Lehmann's bounds on four ¹A′ levels of Be₂Li⁹⁺ (isosceles triangle with apex angle 90°, R = 0.8 bohr)

Two electrons move in the continuum around fixed nuclei: Be(1) and Li are each a distance R from Be(2), at an angle of 90°, where R = 0.8. In atomic units Ĥ = h₁ + h₂ + 1/r₁₂, with h = −∇²/2 − 4/r_Be(1) − 4/r_Be(2) − 3/r_Li. Energies omit the nuclear repulsion, 12/0.8 + 16/0.8 + 12/1.131 ≈ 45.61. The point group is Cs, with Be(1) at (0.55, 0, 0), Be(2) at (−0.18, −0.32, 0) and Li at (−0.50, 0.42, 0). In the sector ¹A′ (totally symmetric), the levels are E₀ ≤ E₁ ≤ …, with each multiplet counted once. Enclose the lowest few together.

Energy bounds are rounded outwards (lower ones and ρ down, upper ones up), and certified gaps are rounded up. Heights above E₀ and their percentages come from the printed bounds.

The states of h below −5.2 are counted by the eigenvalues above 1 of its Birman–Schwinger kernel. Expanding that in 1518 Sturmians, with a bound on the rest, shows that eigenvalue number 13 is at most 0.951, so there are only 12: 9×a′ + 3×a″. Gaussian orbitals |i⟩ approximate those, and 3×a″ + 8×a′ more allow for correlation. Bounds on their residuals prove h ≥ Σ eᵢ|i⟩⟨i| − 5.2(1 − P), where P projects on all 23. These are the main ones used below, with their radius about the centre of charge, their mean inverse distance from each kind of centre (which shows where they sit) and their e:

orbital | √⟨r²⟩ | ⟨1/r_Be(1)⟩ | ⟨1/r_Be(2)⟩ | ⟨1/r_Li⟩ | e
1a′ | 0.521 | 2.09 | 3.14 | 1.32 | −17.656
2a′ | 0.653 | 3.35 | 2.12 | 1.15 | −14.437
3a′ | 0.742 | 1.01 | 1.78 | 2.97 | −12.089
4a′ | 1.0 | 1.26 | 1.28 | 1.23 | −7.924
5a′ | 1.0 | 1.31 | 1.34 | 1.06 | −7.133

Without repulsion a configuration has its bare energy, the sum of its e. A state with an electron outside P is only known to lie above −17.656 − 5.2 = −22.856, a ceiling on every bound from these orbitals. Bazley's projection restores part of the repulsion: by Cauchy–Schwarz, 1/r₁₂ is at least the operator that is (Q r₁₂ Q)⁻¹ on a set Q of configurations and 0 elsewhere, so that replacement lowers every level.

Alone in Q, a configuration is lifted by 1/⟨r₁₂⟩, which is less than its true ⟨1/r₁₂⟩, while the others stay at their bare energies. The lowest few are:

sector | configuration | bare | ⟨r₁₂⟩ | bare + 1/⟨r₁₂⟩ | ⟨1/r₁₂⟩
¹A′ | (1a′)² | −17.656 − 17.656 = −35.312 | 0.6400 | −33.75 | 2.09
¹A′ | 1a′ 2a′ | −17.656 − 14.437 = −32.093 | 0.5829 | −30.38 | 2.37
¹A′ | 1a′ 3a′ | −17.656 − 12.089 = −29.745 | 0.8209 | −28.53 | 1.65
¹A′ | (2a′)² | −14.437 − 14.437 = −28.874 | 0.7406 | −27.52 | 2.02
¹A′ | 2a′ 3a′ | −14.437 − 12.089 = −26.526 | 0.9989 | −25.52 | 1.31
¹A′ | 1a′ 4a′ | −17.656 − 7.924 = −25.580 | 1.001 | −24.58 | 1.36
¹A′ | 1a′ 5a′ | −17.656 − 7.133 = −24.789 | 1.008 | −23.80 | 1.32

That projection supplies a ρ ≤ Eₙ. Take the lowest n Ritz functions ψ of K correlated Gaussians, with upper bounds λ and residuals r = (Ĥ − λ)ψ. If their matrix of (Ĥ − x)(Ĥ − ρ) has k negative eigenvalues, then at least k levels lie between x and ρ, so Eₙ₋ₖ > x. That is Lehmann's bound. Even with half its kinetic energy, h is certified to stay above −27. So with T the electrons' kinetic energy and any s > 0, Ĥ + c ≥ (T + s)/2 for c = 54 + s/2. Dividing the product by Ĥ + c gives a weighted bound, in which (ρ + c)μ takes the place of ‖r‖² when x is near λ, for a certified μ ≥ 2⟨r|(T + s)⁻¹|r⟩. For comparison, "one by one" estimates the gap from applying that to single functions from the top down, each taking as its ρ the better of the result for the level above and Bazley's bound on it.

¹A′ has 17·18/2 (a′⊗a′) + 6·7/2 (a″⊗a″) = 174 configurations. With Q made from the lowest orbitals:

orbitals | size of Q | E₀ ≥ | E₁ ≥ | E₂ ≥ | E₃ ≥ | E₄ ≥
1 | 1 | −33.750 | −32.093 | −29.745 | −28.874 | −26.526
2 | 3 | −33.674 | −30.333 | −29.745 | −27.367 | −26.526
3 | 6 | −33.633 | −30.313 | −28.432 | −27.360 | −25.580
4 | 7 | −33.626 | −30.313 | −28.431 | −27.359 | −25.580
6 | 16 | −33.599 | −30.287 | −28.420 | −27.298 | −25.438
9 | 31 | −33.580 | −30.251 | −28.400 | −27.282 | −25.414
12 | 51 | −33.570 | −30.230 | −28.365 | −27.263 | −25.394
17 | 101 | −33.525 | −30.187 | −28.344 | −27.182 | −25.371
23 | 174 | −33.466 | −30.065 | −28.253 | −27.086 | −25.307

Take n = 4, ρ = −25.307, s = 10 and c = 59. In brackets is each Ritz value's gap to its weighted lower bound, with both rounded outwards:

K | λ₀ | λ₁ | λ₂ | λ₃ | seconds
8 | −32.895 (19.579) | −29.238 (13.810) | −26.346 (9.558) | −25.868 (9.443) | 0.5
16 | −33.168 (3.575) | −29.652 (5.790) | −27.742 (6.514) | −26.604 (5.534) | 1
32 | −33.301 (0.499) | −29.817 (1.175) | −28.045 (2.583) | −26.814 (3.556) | 2.1
64 | −33.342 (0.107) | −29.876 (0.258) | −28.124 (0.542) | −26.887 (0.975) | 4.7
128 | −33.350 (0.019) | −29.889 (0.045) | −28.143 (0.114) | −26.905 (0.140) | 16
256 | −33.3521 (0.0030) | −29.8918 (0.0064) | −28.146 (0.017) | −26.907 (0.023) | 53

At K = 256, the certified gaps compare with the estimates from the matrix's diagonal alone:

level | ‖r‖²/(ρ − λ) | unweighted gap | μ(ρ + c)/(ρ − λ) | weighted gap | one by one
E₀ | 7.66/8.0451 ≈ 0.95 | 1.2 | 0.000690·33.693/8.0451 ≈ 0.0029 | 0.0030 | 0.0058
E₁ | 8.47/4.5848 ≈ 1.8 | 3.4 | 0.000856·33.693/4.5848 ≈ 0.0063 | 0.0064 | 0.015
E₂ | 7.92/2.839 ≈ 2.8 | 3.5 | 0.00132·33.693/2.839 ≈ 0.016 | 0.017 | 0.035
E₃ | 10.2/1.600 ≈ 6.4 | 4.0 | 0.00106·33.693/1.600 ≈ 0.022 | 0.023 | 0.022

level | leading configurations (uncertified) | best enclosure | height above E₀
E₀ | (1a′)² 98% | [−33.3551, −33.3521] | —
E₁ | 1a′ 2a′ 95% | [−29.8982, −29.8918] | [3.4539, 3.4633] (±0.14%)
E₂ | 1a′ 3a′ 95% | [−28.163, −28.146] | [5.1891, 5.2091] (±0.19%)
E₃ | (2a′)² 95% | [−26.930, −26.907] | [6.4221, 6.4481] (±0.20%)